Temple's inequality by Wick ordering in two dimensions

(a) A particle in two dimensions has H = −∇² + V with V = x⁴/10 + y⁴/2 + xy² + 4x² (ħ²/2m = 1). E₀ is its lowest energy. Enclose E₀ from the mean and variance of H in a Gaussian.
(b) As in (a), with V = x⁴ + y⁴/2 + xy² + 4x².
(c) As in (a), with V = 2x⁴ + y⁴/2 + xy² + 4x².

Bounds are rounded outwards (lower ones down, upper ones up), and energy variances are rounded up. Gaps and percentages come from the rounded numbers as printed.

(a) The ground state is unchanged by every reversal of coordinates that keeps V; let E₁ be the next such level. With V₀ = 49x²/16 + y²,
  V − V₀ = (1/10)(x² − 5/16)² + (1/2)(y² + x − 1)² + (1/2)(x + 1)² − 517/512
V₀'s first such excited state is the one that grows as x times its Gaussian, at 7/4 + 1 + 7/2 = 25/4, so E₁ ≥ 25/4 − 517/512 > 26/5 = ρ. If E₁ ≥ ρ, then (H − E₀)(H − ρ) ≥ 0, so a state of mean energy η < ρ and variance σ² gives Temple's bounds η − σ²/(ρ − η) ≤ E₀ ≤ η.

If a Gaussian φ² gives x the variance α, the Wick powers :x²: = x² − α, :x³: = x³ − 3αx and :x⁴: = x⁴ − 6αx² + 3α² are orthogonal, with ⟨(:xⁿ:)²⟩ = n!αⁿ. Mixed powers are their products. In them, the constant term of Hφ/φ is η and the rest gives σ².

Take φ = e^(−x² − y²/2), with variances (1/4, 1/2). Then
  Hφ/φ = x⁴/10 + y⁴/2 + xy² − y² + 3
    = (1/10):x⁴: + (1/2):y⁴: + :xy²: + (3/20):x²: + (1/2):y²: + (1/2):x: + 463/160
  σ² = (1/10)²(3/32) + (1/2)²(3/2) + (1/8) + (3/20)²(1/8) + (1/2)²(1/2) + (1/2)²(1/4) ≤ 0.692
with 54% of that from :y⁴:. So η = 463/160 and E₀ ≥ 463/160 − 0.692/(26/5 − 463/160) > 2.593.

Take φ = e^(−x² − 5y²/8), with variances (1/4, 2/5). Then
  Hφ/φ = x⁴/10 + y⁴/2 + xy² − 25y²/16 + 13/4
    = (1/10):x⁴: + (1/2):y⁴: + :xy²: + (3/20):x²: − (29/80):y²: + (2/5):x: + 2307/800
  σ² = (1/10)²(3/32) + (1/2)²(384/625) + (2/25) + (3/20)²(1/8) + (29/80)²(8/25) + (2/5)²(1/4) ≤ 0.32
with 48% of that from :y⁴:. So η = 2307/800 and E₀ ≥ 2307/800 − 0.32/(26/5 − 2307/800) > 2.745.

So 2.745 ≤ E₀ ≤ 2.884, a gap of 4.9% of the zero-point energy. Numerically (uncertified) E₀ ≈ 2.8372. On the same scale the lower bounds 2.593 and 2.745 miss it by 8.6% and 3.2%, and the upper bounds 2.894 and 2.884 by 2.0% and 1.6%.

(b) With V₀ = 4x² + y²,
  V − V₀ = (x² − 1/2)² + (1/2)(y² + x − 1)² + (1/2)(x + 1)² − 5/4
V₀'s first such excited state is the one that grows as x times its Gaussian, at 2 + 1 + 4 = 7, so E₁ ≥ 7 − 5/4 = 23/4 = ρ.

Take φ = e^(−x² − y²/2), with variances (1/4, 1/2). Then
  Hφ/φ = x⁴ + y⁴/2 + xy² − y² + 3
    = :x⁴: + (1/2):y⁴: + :xy²: + (3/2):x²: + (1/2):y²: + (1/2):x: + 49/16
  σ² = (3/32) + (1/2)²(3/2) + (1/8) + (3/2)²(1/8) + (1/2)²(1/2) + (1/2)²(1/4) ≤ 1.07
with 35% of that from :y⁴:. So η = 49/16 and E₀ ≥ 49/16 − 1.07/(23/4 − 49/16) = 45827/17200 > 2.664.

Take φ = e^(−5x²/4 − 5y²/8), with variances (1/5, 2/5). Then
  Hφ/φ = x⁴ + y⁴/2 + xy² − 9x²/4 − 25y²/16 + 15/4
    = :x⁴: + (1/2):y⁴: + :xy²: − (21/20):x²: − (29/80):y²: + (2/5):x: + 607/200
  σ² = (24/625) + (1/2)²(384/625) + (8/125) + (21/20)²(2/25) + (29/80)²(8/25) + (2/5)²(1/5) ≤ 0.419
with 37% of that from :y⁴:. So η = 607/200 and E₀ ≥ 607/200 − 0.419/(23/4 − 607/200) > 2.880.

So 2.880 ≤ E₀ ≤ 3.035, a gap of 5.2% of the zero-point energy. Numerically (uncertified) E₀ ≈ 2.9821. On the same scale the lower bounds 2.664 and 2.880 miss it by 11% and 3.4%, and the upper bounds 3.063 and 3.035 by 2.7% and 1.8%.

(c) With V₀ = 4x² + y²,
  V − V₀ = 2(x² − 1/4)² + (1/2)(y² + x − 1)² + (1/2)(x + 1)² − 9/8
V₀'s first such excited state is the one that grows as x times its Gaussian, at 2 + 1 + 4 = 7, so E₁ ≥ 7 − 9/8 = 47/8 = ρ.

Take φ = e^(−3x²/2 − y²/2), with variances (1/6, 1/2). Then
  Hφ/φ = 2x⁴ + y⁴/2 + xy² − 5x² − y² + 4
    = 2:x⁴: + (1/2):y⁴: + :xy²: − 3:x²: + (1/2):y²: + (1/2):x: + 77/24
  σ² = 2²(1/54) + (1/2)²(3/2) + (1/12) + 3²(1/18) + (1/2)²(1/2) + (1/2)²(1/6) ≤ 1.2
with 42% of that from :x²:. So η = 77/24 and E₀ ≥ 77/24 − 1.2/(47/8 − 77/24) = 331/120 > 2.758.

Take φ = e^(−4x²/3 − 2y²/3), with variances (3/16, 3/8). Then
  Hφ/φ = 2x⁴ + y⁴/2 + xy² − 28x²/9 − 16y²/9 + 4
    = 2:x⁴: + (1/2):y⁴: + :xy²: − (31/36):x²: − (47/72):y²: + (3/8):x: + 203/64
  σ² = 2²(243/8192) + (1/2)²(243/512) + (27/512) + (31/36)²(9/128) + (47/72)²(9/32) + (3/8)²(3/16) ≤ 0.489
with 25% of that from :y²:. So η = 203/64 and E₀ ≥ 203/64 − 0.489/(47/8 − 203/64) > 2.990.

So 2.990 ≤ E₀ ≤ 3.172, a gap of 5.9% of the zero-point energy. Numerically (uncertified) E₀ ≈ 3.1098. On the same scale the lower bounds 2.758 and 2.990 miss it by 11% and 3.9%, and the upper bounds 3.209 and 3.172 by 3.2% and 2.0%.